Sharing the kinetic energy among the terms of the potential −0.5/r^(3/2) + r⁶

In the continuum in three dimensions, H = −∇² + V(r) (ħ = 1, mass ½), with V(r) = −0.5/r^(3/2) + r⁶. Bound the lowest level E for ℓ = 1, ℓ = 3 and ℓ = 5 by splitting H into two one-term problems. Errors, in brackets, are relative to the kinetic energy.

Bounds are rounded outwards (lower ones down, upper ones up), and the scaled levels ε are rounded down. Errors come from the printed numbers.

Give each term a share x of T = −∇². The lowest level of a sum is at least the sum of the lowest levels, which by scaling are 0.0625ε/x³ for −0.5/r^(3/2) and x^(3/4) ε for r⁶. Each ε is the level for coefficients of unit size. It depends on λ, where the centrifugal term is (λ² − ¼)/r². Validated node counts bound ε from below. The best shares make ⟨T⟩ equal in the pieces' own ground states. Next, λ²/r² can have its own shares y, so that a piece's kinetic part is proportional to x(−d²/dr² − 1/(4r²)) + yλ²/r², and its own λ is λ√(y/x). The best y make the pieces agree on ⟨1/r²⟩ too. Moments are uncertified, as is a piece's slack, which is its energy in the true state minus its lowest level. Errors are measured from the middle of the true level's interval.

For ℓ = 1, λ = 1.5, and the true level has 7.81092 < E < 7.81093, ⟨T⟩ ≈ 6.48 and ⟨1/r²⟩ ≈ 1.59. With ε = −0.00265371 and 8.46549, equal shares give −0.001 + 5.034, or E ≥ 5.03 (43%), and ⟨T⟩ ≈ 0.00796 and 7.55. Shares 0.0935 and 0.9065 give −0.203 + 7.865, or E ≥ 7.66 (2.3%), with ⟨T⟩ ≈ 6.51 and 6.51, and ⟨1/r²⟩ ≈ 2.36 and 1.55. With both kinds of share:
term | x | y | own λ | ε | level | ⟨1/r²⟩ | share of slack
−0.5/r^(3/2) | 0.011 | 0.132 | 5.1962 | −0.00000361838 | −0.16991 | 1.61 | 98%
r⁶ | 0.989 | 0.868 | 1.4052 | 8.03981 | 7.97339 | 1.59 | 2%
This sums to E ≥ 7.8034 (0.12%), so y removes 95% of the error. The radial function r exp(−½(r/b)²) has ⟨H⟩ ≈ 2.5/b² − 0.345684/b^(3/2) + 39.375b⁶. At b = 0.611 that is 6.697 − 0.724 + 2.049, so E ≤ 8.03 (3.4%). The radial function r exp(−½(r/b)^2.6) has ⟨H⟩ ≈ 4.03501/b² − 0.459618/b^(3/2) + 8.32792b⁶. At b = 0.788 that is 6.4982 − 0.6571 + 1.9939, so E ≤ 7.835 (0.37%).

For ℓ = 3, λ = 3.5, and the true level has 18.47350 < E < 18.47351, ⟨T⟩ ≈ 14.3 and ⟨1/r²⟩ ≈ 0.844. With ε = −0.000032362 and 18.9027, equal shares give −0.00002 + 11.24, or E ≥ 11.2 (51%), and ⟨T⟩ ≈ 0.0000971 and 16.9. Shares 0.0255 and 0.9745 give −0.1220 + 18.5400, or E ≥ 18.418 (0.39%), with ⟨T⟩ ≈ 14.4 and 14.3, and ⟨1/r²⟩ ≈ 1.07 and 0.842. With both kinds of share:
term | x | y | own λ | ε | level | ⟨1/r²⟩
−0.5/r^(3/2) | 0.0022 | 0.0305 | 13.032 | −0.0000000183446 | −0.10768 | 0.842
r⁶ | 0.9978 | 0.9695 | 3.4500 | 18.6108 | 18.58008 | 0.845
This sums to E ≥ 18.4724 (0.0077%), so y removes 98% of the error. The radial function r³ exp(−½(r/b)^2.7) has ⟨H⟩ ≈ 8.68689/b² − 0.296175/b^(3/2) + 20.61126b⁶. At b = 0.78 that is 14.2783 − 0.4299 + 4.6416, so E ≤ 18.490 (0.12%).

For ℓ = 5, λ = 5.5, and the true level has 31.369793 < E < 31.369794, ⟨T⟩ ≈ 23.9 and ⟨1/r²⟩ ≈ 0.633. With ε = −0.00000262734 and 31.7192, equal shares give −1×10⁻⁶ + 18.86, or E ≥ 18.8 (53%), and ⟨T⟩ ≈ 7.88×10⁻⁶ and 28.3. Shares 0.012 and 0.988 give −0.0950 + 31.4333, or E ≥ 31.338 (0.13%), with ⟨T⟩ ≈ 23.8 and 23.9, and ⟨1/r²⟩ ≈ 0.738 and 0.632. With both kinds of share:
term | x | y | own λ | ε | level | ⟨1/r²⟩
−0.5/r^(3/2) | 0.0013 | 0.0134 | 17.658 | −0.00000000308961 | −0.087893 | 0.638
r⁶ | 0.9987 | 0.9866 | 5.4666 | 31.4878 | 31.457094 | 0.633
This sums to E ≥ 31.36920 (0.0025%), so y removes 98% of the error. The radial function r⁵ exp(−½(r/b)^2.8) has ⟨H⟩ ≈ 14.64911/b² − 0.241751/b^(3/2) + 34.01663b⁶. At b = 0.783 that is 23.89394 − 0.34892 + 7.83902, so E ≤ 31.385 (0.064%).